Spectral gap of a quantum tree with nine vertices and eight wires

The wires are BC of length 1; DG of length 2; AB, BI, DF of length 3; AD, AH, DE of length 4. The Hamiltonian is −d²/dx², with ψ continuous and outgoing slopes that add up to zero at each vertex, so λ₁ = 0. Bound the gap λ₂. How far does it rise when two vertices are merged?

Bounds are rounded outwards (lower ones down, upper ones up). Percentages and ratios come from the printed bounds.

Cutting any wire disconnects the graph, so rearrangement compares it only with an interval of the same length 24 (Nicaise): λ₂ ≥ π²/576 ≥ 0.0171.

From above, take ψ linear on each wire, with A = 4, B = 10, C = 10, D = −8, E = −11, F = −9, G = −8, H = 6, I = 12.

wire | ℓ | ∫ψ′² | ∫ψ | ∫ψ²
AB | 3 | 12 | 21 | 156
AD | 4 | 36 | −8 | 64
AH | 4 | 1 | 20 | 304/3
BC | 1 | 0 | 10 | 100
BI | 3 | 4/3 | 33 | 364
DE | 4 | 9/4 | −38 | 364
DF | 3 | 1/3 | −51/2 | 217
DG | 2 | 0 | −16 | 128
all | 24 | 635/12 | −7/2 | 4483/3

With its mean removed, λ₂ ≤ (635/12)/(4483/3 − (−7/2)²/24) = 5080/143407 ≤ 0.03543.

On all such functions, ∫ψ′² − 0.033∫ψ² has the diagonal (0.7123, 1.590, 0.989, 1.190, 0.206, 0.3003, 0.478, 0.206, 0.3003) and the off-diagonals −1.0055 for ℓ = 1, −0.511 for ℓ = 2, −0.3498 for ℓ = 3 and −0.272 for ℓ = 4. Of its pivots 0.712, 1.42, 0.276, 1.04, 0.135, 0.121, −0.472, 0.139, 0.022, one is negative, so these functions' gap exceeds 0.033. The rest of a general ψ vanishes at the vertices, adds its energy without a cross term, and costs at least π²/16. By Cauchy–Schwarz, 1/λ₂ ≤ 1/0.033 + 16/π², so λ₂ ≥ 0.03132. Dividing the wires into equal elements, the same two arguments give:

length | nodes | lower | upper | width/upper | time
1 | 25 | 0.03417 | 0.03430 | 0.38% | 2 ms
1/2 | 49 | 0.034195 | 0.034225 | 0.088% | 4 ms
1/4 | 97 | 0.0341990 | 0.0342065 | 0.022% | 10 ms
1/8 | 193 | 0.0342000 | 0.0342020 | 0.0058% | 40 ms

On a wire of length ℓ, a solution of energy k² is fixed by its end values, which allows an exact count. The number of levels below k² is Σ⌊kℓ/π⌋ plus the number of negative Gaussian pivots of the vertex matrix with diagonal Σ cot kℓ and off-diagonals −1/sin kℓ.

Here every kℓ is below π, so only the pivots count.

k | pivots, A to I | count
0.18493 | 3.81, 7.63, 1.47, 5.54, 0.699, 0.594, −3.29, 0.680, 7.6×10⁻⁵ | 1
0.18494 | 3.80, 7.63, 1.47, 5.54, 0.699, 0.594, −3.30, 0.680, −0.00014 | 2

The count alone gives 0.0341991 ≤ λ₂ ≤ 0.0342029, and its lower bound is 2.0 times the first one. The elements' best lower and upper bounds are sharper, so in all 0.0342000 ≤ λ₂ ≤ 0.0342020.

Merging is one constraint, so the new gap lies between λ₂ and λ₃. The same count gives λ₃ ≤ 0.09699, and is repeated for eight of the 36 pairs, starting where the trial ψ differs most.

merged | trial ψ at its vertices | new λ₂ ≥ | new λ₂ ≤ | change of midpoint
E with I | −11, 12 | 0.074954 | 0.074955 | +119%
G with I | −8, 12 | 0.070037 | 0.070038 | +105%
C with D | 10, −8 | 0.083674 | 0.083675 | +145%
D with H | −8, 6 | 0.049591 | 0.049592 | +45%
A with I | 4, 12 | 0.039577 | 0.039578 | +16%
C with H | 10, 6 | 0.035402 | 0.035404 | +3.5%
C with I | 10, 12 | 0.034590 | 0.034592 | +1.1%
D with G | −8, −8 | 0.034297 | 0.034298 | +0.28%

Among these, the largest rise is 145%, for C with D.